Three-spin clusters in a Heisenberg magnet on a graph of eight sites and nine bonds

Site i has spin sᵢ and spin vector Sᵢ (ħ = 1). Enclose the lowest eigenvalue E₀ of
  (a) H = S₁·S₂ + 3S₂·S₃ + 3S₂·S₄ + 3S₃·S₅ + 3S₄·S₅ + S₄·S₆ + S₅·S₇ + 3S₅·S₈ + 3S₆·S₈, with all spins 1/2
  (b) H = S₁·S₂ + S₂·S₃ + S₂·S₄ + 4S₃·S₅ + 6S₄·S₅ + S₄·S₆ + S₅·S₇ + 6S₅·S₈ + 6S₆·S₈, with all spins 1/2
  (c) H = S₁·S₂ + 4S₂·S₃ + S₂·S₄ + 4S₃·S₅ + 2S₄·S₅ + 2S₄·S₆ + 4S₅·S₇ + S₅·S₈ + 2S₆·S₈, with all spins 1/2

Bounds are rounded outwards (lower ones down, upper ones up). Percentages come from the rounded numbers as printed.

(a) Giving each term its own lowest eigenvalue, E₀ ≥ −63/4. On the doublets of three spins ½, the swaps 2Sᵢ·Sⱼ + ½ act as reflections in mirrors 60° apart. So a cluster with couplings u, v, w has the levels −(u + v + w)/4 ± R/2, with R² = u² + v² + w² − uv − uw − vw, and a quartet at (u + v + w)/4. Split H into these parts:
  S₁·S₂ + S₂·S₃ has R² = 1 + 1 − 1 = 1, minimum −1
  2S₂·S₃ + 2S₃·S₅ has R² = 4 + 4 − 4 = 4, minimum −2
  3S₂·S₄ + 3S₄·S₅ has R² = 9 + 9 − 9 = 9, minimum −3
  (1/2)S₃·S₅ + (1/2)S₅·S₇ has R² = 1/4 + 1/4 − 1/4 = 1/4, minimum −1/2
  (1/2)S₃·S₅ + (1/2)S₅·S₈ has R² = 1/4, minimum −1/2
  S₄·S₆ + S₆·S₈ has R² = 1, minimum −1
  2S₅·S₈ + 2S₆·S₈ has R² = 4, minimum −2
  (1/2)S₅·S₇ + (1/2)S₅·S₈ has R² = 1/4, minimum −1/2
The shared terms add up: 1 + 2 = 3 for S₂·S₃, S₆·S₈; 2 + 1/2 + 1/2 = 3 for S₃·S₅; 1/2 + 1/2 = 1 for S₅·S₇; 1/2 + 2 + 1/2 = 3 for S₅·S₈. So E₀ ≥ −21/2 = −10.5.

For an upper bound, take 2a + 2b + c, where a = (1,7)(2,3)(4,5)(6,8), b = (1,7)(2,4)(3,5)(6,8), c = (1,7)(2,3)(4,6)(5,8) are products of singlets (↑↓ − ↓↑)/√2. Between two of them, Sᵢ·Sⱼ is −3/4 or 3/4 times the overlap if their bonds link i to j in an odd or even number of steps, and otherwise 0. So
  ⟨a|H|a⟩ = (3/4)(−3 − 3 − 3) = −27/4
  ⟨a|b⟩ = 1/2, ⟨a|H|b⟩ = (3/8)(−3 − 3 − 3 − 3 − 3) = −45/8
  ⟨a|c⟩ = 1/2, ⟨a|H|c⟩ = (3/8)(−3 − 3 − 1 − 3 − 3) = −39/8
  ⟨b|H|b⟩ = (3/4)(−3 − 3 − 3) = −27/4
  ⟨b|c⟩ = 1/4, ⟨b|H|c⟩ = (3/16)(−3 − 3 − 3 − 3 − 1 − 3 − 3) = −57/16
  ⟨c|H|c⟩ = (3/4)(−3 − 1 − 3) = −21/4
and ⟨H⟩ = [4·(−27/4) + 8·(−45/8) + 4·(−39/8) + 4·(−27/4) + 4·(−57/16) − 21/4]/[4 + 8·(1/2) + 4·(1/2) + 4 + 4·(1/4) + 1] = −69/8 = −8.625.

Hence −10.5 ≤ E₀ ≤ −8.625, a gap of 22% of the trial energy's depth below the spectrum's mean (at 0). Numerically (uncertified) E₀ ≈ −8.8920, so the lower bound has 86% of the slack.

(b) Term by term, E₀ ≥ −81/4. Split H into these parts:
  S₁·S₂ + S₂·S₃ has R² = 1, minimum −1
  S₂·S₄ + S₄·S₅ has R² = 1, minimum −1
  (7/2)S₃·S₅ + (7/2)S₄·S₅ has R² = 49/4 + 49/4 − 49/4 = 49/4, minimum −7/2
  (1/2)S₃·S₅ + (1/2)S₅·S₈ has R² = 1/4, minimum −1/2
  S₄·S₅ + S₅·S₇ has R² = 1, minimum −1
  (1/2)S₄·S₅ + (1/2)S₅·S₈ has R² = 1/4, minimum −1/2
  S₄·S₆ + S₆·S₈ has R² = 1, minimum −1
  5S₅·S₈ + 5S₆·S₈ has R² = 25 + 25 − 25 = 25, minimum −5
Here 1 + 7/2 + 1 + 1/2 = 6 for S₄·S₅; 7/2 + 1/2 = 4 for S₃·S₅; 1/2 + 1/2 + 5 = 6 for S₅·S₈; 1 + 5 = 6 for S₆·S₈. So E₀ ≥ −27/2 = −13.5.

For an upper bound, take 2a + b + c, where a = (1,7)(2,3)(4,5)(6,8), b = (1,7)(2,3)(4,6)(5,8), c = (1,7)(2,4)(3,5)(6,8). So
  ⟨a|H|a⟩ = (3/4)(−1 − 6 − 6) = −39/4
  ⟨a|b⟩ = 1/2, ⟨a|H|b⟩ = (3/8)(−1 − 6 − 1 − 6 − 6) = −15/2
  ⟨a|c⟩ = 1/2, ⟨a|H|c⟩ = (3/8)(−1 − 1 − 4 − 6 − 6) = −27/4
  ⟨b|H|b⟩ = (3/4)(−1 − 1 − 6) = −6
  ⟨b|c⟩ = 1/4, ⟨b|H|c⟩ = (3/16)(−1 − 1 − 4 − 6 − 1 − 6 − 6) = −75/16
  ⟨c|H|c⟩ = (3/4)(−1 − 4 − 6) = −33/4
and ⟨H⟩ = [4·(−39/4) + 4·(−15/2) + 4·(−27/4) − 6 + 2·(−75/16) − 33/4]/[4 + 4·(1/2) + 4·(1/2) + 1 + 2·(1/4) + 1] = −319/28 ≤ −11.3928.

Hence −13.5 ≤ E₀ ≤ −11.3928, a gap of 18% of the trial energy's depth below the spectrum's mean (at 0). Numerically E₀ ≈ −11.7997, so the lower bound has 81% of the slack.

(c) Term by term, E₀ ≥ −63/4. Split H into these parts:
  S₁·S₂ + S₂·S₃ has R² = 1, minimum −1
  (1/2)S₂·S₃ + (1/2)S₂·S₄ has R² = 1/4, minimum −1/2
  (5/2)S₂·S₃ + (5/2)S₃·S₅ has R² = 25/4 + 25/4 − 25/4 = 25/4, minimum −5/2
  (1/2)S₂·S₄ + (1/2)S₄·S₅ has R² = 1/4, minimum −1/2
  (3/2)S₃·S₅ + (3/2)S₅·S₇ has R² = 9/4 + 9/4 − 9/4 = 9/4, minimum −3/2
  (3/2)S₄·S₅ + (3/2)S₅·S₇ has R² = 9/4, minimum −3/2
  2S₄·S₆ + 2S₆·S₈ has R² = 4 + 4 − 4 = 4, minimum −2
  S₅·S₇ + S₅·S₈ has R² = 1, minimum −1
Here 1 + 1/2 + 5/2 = 4 for S₂·S₃; 1/2 + 1/2 = 1 for S₂·S₄; 5/2 + 3/2 = 4 for S₃·S₅; 1/2 + 3/2 = 2 for S₄·S₅; 3/2 + 3/2 + 1 = 4 for S₅·S₇. So E₀ ≥ −21/2 = −10.5.

For an upper bound, take −2a + 2b + c + d, where a = (1,4)(2,3)(5,7)(6,8), b = (1,8)(2,3)(4,6)(5,7), c = (1,4)(2,7)(3,5)(6,8), d = (1,7)(2,3)(4,5)(6,8). So
  ⟨a|H|a⟩ = (3/4)(−4 − 4 − 2) = −15/2
  ⟨a|b⟩ = −1/2, ⟨a|H|b⟩ = (−3/8)(−4 − 2 − 4 − 2) = 9/2
  ⟨a|c⟩ = −1/2, ⟨a|H|c⟩ = (−3/8)(−4 − 4 − 4 − 2) = 21/4
  ⟨a|d⟩ = −1/2, ⟨a|H|d⟩ = (−3/8)(−4 − 2 − 4 − 2) = 9/2
  ⟨b|H|b⟩ = (3/4)(−4 − 2 − 4) = −15/2
  ⟨b|c⟩ = 1/4, ⟨b|H|c⟩ = (3/16)(−4 − 4 − 2 − 4 − 2) = −3
  ⟨b|d⟩ = 1/4, ⟨b|H|d⟩ = (3/16)(−4 − 2 − 2 − 4 − 1 − 2) = −45/16
  ⟨c|H|c⟩ = (3/4)(−4 − 2) = −9/2
  ⟨c|d⟩ = 1/4, ⟨c|H|d⟩ = (3/16)(1 − 4 − 1 − 4 − 2 − 4 − 2) = −3
  ⟨d|H|d⟩ = (3/4)(−4 − 2 − 2) = −6
and ⟨H⟩ = [4·(−15/2) − 8·(9/2) − 4·(21/4) − 4·(9/2) + 4·(−15/2) + 4·(−3) + 4·(−45/16) − 9/2 + 2·(−3) − 6]/[4 − 8·(−1/2) − 4·(−1/2) − 4·(−1/2) + 4 + 4·(1/4) + 4·(1/4) + 1 + 2·(1/4) + 1] = −699/82 ≤ −8.5243.

Hence −10.5 ≤ E₀ ≤ −8.5243, a gap of 23% of the trial energy's depth below the spectrum's mean (at 0). Numerically E₀ ≈ −9.0129, so the lower bound has 75% of the slack.